Can one electron bind four equal nuclei as a kite? Bounding the critical charge with a few certificates

An electron moves around these fixed nuclei, whose positions in bohr are R times these (x, y, z):
  1: charge 1 at (1.05, 0, 0)
  2: charge 1 at (−0.75, 0, 0)
  3: charge 1 at (−0.15, 0.6, 0)
  4: charge 1 at (−0.15, −0.6, 0)
E(R) is the ground-state energy. In atomic units, without the constant repulsion between the nuclei, H = −∇²/2 + V, where V is the sum over the nuclei of −(charge)/(distance from the nucleus). Write Δ for ∇².

The nuclei repel with an energy C/R, where C, the sum of their inverse distances at R = 1, is just over 5.236. If every nucleus has charge Z ≤ 2 instead, and all distances are divided by Z, the total energy is Z²(E(R) + ZC/R). An atom and bare nuclei far apart have −Z²/2. So the shape is bound only if
  ZC < −R(E(R) + 1/2).
Variational calculations with many Gaussians find the right side largest near R = 2.8, where E ≈ −1.6885 makes it 3.328 (computed). So the condition can be met up to about Z = 0.636. The task is to prove, without a basis set, that the right side is at most K = 3.43 for every R up to 10.

A few values of R are enough. With lengths in units of R, R²H is the kinetic energy plus R times a fixed potential, so R²E(R) is a minimum of linear functions of R. It is therefore concave, and lies above its chords. It is 0 at R = 0. The claim is that it lies above the parabola −R²/2 − KR. If a proved bound E ≥ e puts it above by a margin
  m = R²(1/2 + e) + KR,
call √(2m) that point's radius. The chord between two points R₁ < R₂ stays above the parabola if R₂ − R₁ is at most the sum of their radii, since the tangent from each point touches the parabola one radius away. So it is enough to cover the range from 0 to 10 with intervals of these radii, the last of them centred at 10 or beyond.

The local energy of φ = exp(−S) is
  W = Hφ/φ = V + ΔS/2 − |∇S|²/2.
For any state ψ, integration by parts gives ⟨ψ|H − W|ψ⟩ = ∫|∇ψ − ψ∇φ/φ|²/2 ≥ 0, so E ≥ inf W (Barta's inequality). Here S must be finite inside the region. It may have cusps, but no kink across a surface, which would add a delta function to W. “Proved” means that W ≥ the bound was verified for all configurations by interval arithmetic on boxes, with 1/r as a coordinate far away, and with each pole bounded through its coefficient. Proved bounds on E, and their radii, are rounded down.

Terms that are alike share a coefficient, and are written as sums:
  Σ is over all the nuclei
  Σ_A is over nucleus 1
  Σ_B is over nucleus 2
  Σ_C is over nuclei 3 and 4
  Σ_K is over the pairs (2, 3) and (2, 4), 0.85R apart
  Σ_L is over the pair (3, 4), 1.2R apart
  Σ_M is over the pairs (1, 3) and (1, 4), 1.3R apart
  Σ_N is over the pair (1, 2), 1.8R apart
  Σ_T is over the triple (2, 3, 4)
Inside a sum, a, b and d are the electron's distances from the first, second and third nucleus. So |∇a| = 1 and Δa = 2/a, and c = ∇a·∇b is the cosine of the angle between the directions to the two nuclei. Also r² = x² + y² + z².

Each new term in S comes from a scan of simple ones, with constants sized from the charges and the variational calculation at that R. Every candidate in turn is added, with all the coefficients roughly optimized, and one is picked by how much of the gap to the computed E it closes, with a penalty for its length. The other candidates shown are sampled afterwards, favouring those that gain, but leaving out any that beat it or nearly tie.

Round 1. Try R = 0.8. There E ≈ −3.77 (computed), which would allow a radius of 1.1. With only the terms Σ_A(a), Σ_B(a) and Σ_C(a), S loses too much of the margin. Try about 50 candidates for another term, including these:
  term | best bound | radius
  ln(Σ(1/(2 + a)²)) | −4.15 | 0.90
  ln(Σ(1/(3 + a)²)) | −4.16 | 0.90
  ln(Σ(exp(−1.2a))) | −3.91 | 1.1
Keep ln(Σ(exp(−1.2a))).
With S = 0.03 Σ_A(a) + 0.2 Σ_B(a) + 0.2 Σ_C(a) − 1.5 ln(Σ(exp(−1.2a))), E ≥ −3.94 is proved.
So m = 0.8²(1/2 − 3.94) + 3.43×0.8 ≈ 0.542, and the radius is at least 1.04, which reaches from 0 to 1.84. The intervals now reach R = 1.84.

Round 2. Step beyond the intervals by about the last radius, and try R = 2.8. There E ≈ −1.688 (computed), which would allow a radius of 0.76. The terms so far give at best −1.788 (computed), which loses too much of the margin. Try about 220 candidates for another term, including these:
  term | best bound | radius
  Σ_M((a − b)³) | −1.786 | none
  Σ_N(b/(1 + a)) | −1.781 | none
  ln(Σ(exp(−0.5a))) | −1.763 | none
  ln(0.5 Σ_A(exp(−0.8a)) + Σ_B(exp(−0.8a)) + Σ_C(exp(−0.8a))) | −1.739 | none
Keep ln(0.5 Σ_A(exp(−0.8a)) + Σ_B(exp(−0.8a)) + Σ_C(exp(−0.8a))). That is still too low, so try about 220 candidates for another term, including these:
  term | best bound | radius
  Σ_L(ln(5 + (a − b)²)) | −1.724 | 0.13
  Σ_T(ln(a² + b² + d²)) | −1.738 | none
  x/(5 + r²) | −1.738 | none
Keep Σ_L(ln(5 + (a − b)²)). That is still too low, so try about 190 candidates for another term, including these:
  term | best bound | radius
  Σ_C(ln(3 + a)) | −1.713 | 0.43
  ln(Σ_A(exp(−0.5a)) + 0.7 Σ_B(exp(−0.5a)) + Σ_C(exp(−0.5a))) | −1.721 | 0.25
  ln(Σ(1/(5 + a)²)) | −1.711 | 0.47
Keep ln(Σ(1/(5 + a)²)). That is still too low, so try about 200 candidates for another term, including these:
  term | best bound | radius
  Σ_N(1/(5 + ab)) | −1.7102 | 0.48
  Σ_C(a²/(3 + a)) | −1.7111 | 0.47
  Σ_K(ln(a + b)) | −1.7062 | 0.54
Keep Σ_K(ln(a + b)).
With S = 0.067 Σ_A(a) + 0.154 Σ_B(a) + 0.076 Σ_C(a) + 0.25 ln(Σ(exp(−1.2a))) − 2.2 ln(0.5 Σ_A(exp(−0.8a)) + Σ_B(exp(−0.8a)) + Σ_C(exp(−0.8a))) + 0.05 Σ_L(ln(5 + (a − b)²)) + 0.9 ln(Σ(1/(5 + a)²)) − 0.06 Σ_K(ln(a + b)), E ≥ −1.707 is proved.
So m = 2.8²(1/2 − 1.707) + 3.43×2.8 ≈ 0.141, and the radius is at least 0.53, which reaches from 2.27 to 3.33. That leaves a hole between 1.84 and 2.27.

Round 3. Try R = 2, inside the hole. There E ≈ −2.130 (computed), which would allow a radius of 0.82.
With S = 0.09 Σ_A(a) + 0.11 Σ_B(a) + 0.04 Σ_C(a) + 0.18 ln(Σ(exp(−1.2a))) − 2.5 ln(0.5 Σ_A(exp(−0.8a)) + Σ_B(exp(−0.8a)) + Σ_C(exp(−0.8a))) + 0.07 Σ_L(ln(5 + (a − b)²)) + 0.8 ln(Σ(1/(5 + a)²)) − 0.06 Σ_K(ln(a + b)), E ≥ −2.161 is proved.
So m = 2²(1/2 − 2.161) + 3.43×2 ≈ 0.216, and the radius is at least 0.65, which reaches from 1.35 to 2.65. The intervals now reach R = 3.33.

Round 4. Step beyond the intervals by about the last radius, and try R = 4. There E ≈ −1.317 (computed), which would allow a radius of 1.1. The terms so far give at best −1.3457 (computed), which loses too much of the margin. Try about 210 candidates for another term, including these:
  term | best bound | radius
  Σ_N(1/(a² + b²)) | −1.3448 | 0.64
  Σ_M(1/(a + b)) | −1.3454 | 0.62
  ln(Σ_A(exp(−a)) + 0.5 Σ_B(exp(−a)) + Σ_C(exp(−a))) | −1.3331 | 0.88
Keep ln(Σ_A(exp(−a)) + 0.5 Σ_B(exp(−a)) + Σ_C(exp(−a))).
With S = 0.05 Σ_A(a) + 0.12 Σ_B(a) + 0.08 Σ_C(a) + 0.18 ln(Σ(exp(−1.2a))) − 2.1 ln(0.5 Σ_A(exp(−0.8a)) + Σ_B(exp(−0.8a)) + Σ_C(exp(−0.8a))) + 0.02 Σ_L(ln(5 + (a − b)²)) + 0.4 ln(Σ(1/(5 + a)²)) − 0.1 Σ_K(ln(a + b)) + 0.28 ln(Σ_A(exp(−a)) + 0.5 Σ_B(exp(−a)) + Σ_C(exp(−a))), E ≥ −1.336 is proved.
So m = 4²(1/2 − 1.336) + 3.43×4 ≈ 0.344, and the radius is at least 0.82, which reaches from 3.18 to 4.82. The intervals now reach R = 4.82.

Round 5. Step beyond the intervals by about the last radius, and try R = 5.5. There E ≈ −1.067 (computed), which would allow a radius of 1.9.
With S = 0.03 Σ_A(a) + 0.104 Σ_B(a) + 0.067 Σ_C(a) + 0.17 ln(Σ(exp(−1.2a))) − 2 ln(0.5 Σ_A(exp(−0.8a)) + Σ_B(exp(−0.8a)) + Σ_C(exp(−0.8a))) + 0.01 Σ_L(ln(5 + (a − b)²)) + 0.09 ln(Σ(1/(5 + a)²)) − 0.16 Σ_K(ln(a + b)) + 0.35 ln(Σ_A(exp(−a)) + 0.5 Σ_B(exp(−a)) + Σ_C(exp(−a))), E ≥ −1.09 is proved.
So m = 5.5²(1/2 − 1.09) + 3.43×5.5 ≈ 1.02, and the radius is at least 1.42, which reaches from 4.08 to 6.92. The intervals now reach R = 6.92.

Round 6. Step beyond the intervals by about the last radius, and try R = 8. There E ≈ −0.870 (computed), which would allow a radius of 2.7.
With S = 0.02 Σ_A(a) + 0.063 Σ_B(a) + 0.04 Σ_C(a) + 0.12 ln(Σ(exp(−1.2a))) − 2 ln(0.5 Σ_A(exp(−0.8a)) + Σ_B(exp(−0.8a)) + Σ_C(exp(−0.8a))) + 0.007 Σ_L(ln(5 + (a − b)²)) − 0.2 ln(Σ(1/(5 + a)²)) − 0.2 Σ_K(ln(a + b)) + 0.5 ln(Σ_A(exp(−a)) + 0.5 Σ_B(exp(−a)) + Σ_C(exp(−a))), E ≥ −0.89 is proved.
So m = 8²(1/2 − 0.89) + 3.43×8 ≈ 2.48, and the radius is at least 2.22, which reaches from 5.78 to 10.22. The intervals now reach R = 10.22.

Round 7. The end of the range needs a certificate of its own, so try R = 10. There E ≈ −0.793 (computed), which would allow a radius of 3.2.
With S = 0.007 Σ_A(a) + 0.05 Σ_B(a) + 0.04 Σ_C(a) + 0.05 ln(Σ(exp(−1.2a))) − 2 ln(0.5 Σ_A(exp(−0.8a)) + Σ_B(exp(−0.8a)) + Σ_C(exp(−0.8a))) − 0.3 ln(Σ(1/(5 + a)²)) − 0.3 Σ_K(ln(a + b)) + 0.6 ln(Σ_A(exp(−a)) + 0.5 Σ_B(exp(−a)) + Σ_C(exp(−a))), E ≥ −0.805 is proved.
So m = 10²(1/2 − 0.805) + 3.43×10 ≈ 3.80, and the radius is at least 2.75, which reaches from 7.25 to 12.75. The intervals now reach R = 12.75.

These 7 certificates prove E(R) ≥ −1/2 − 3.43/R for all R ≤ 10. So at none of those sizes can one electron bind this shape if 0.656 ≤ Z ≤ 2, where the lower end is just over K/C. In particular, H₄³⁺ is not bound in this shape at any of these sizes.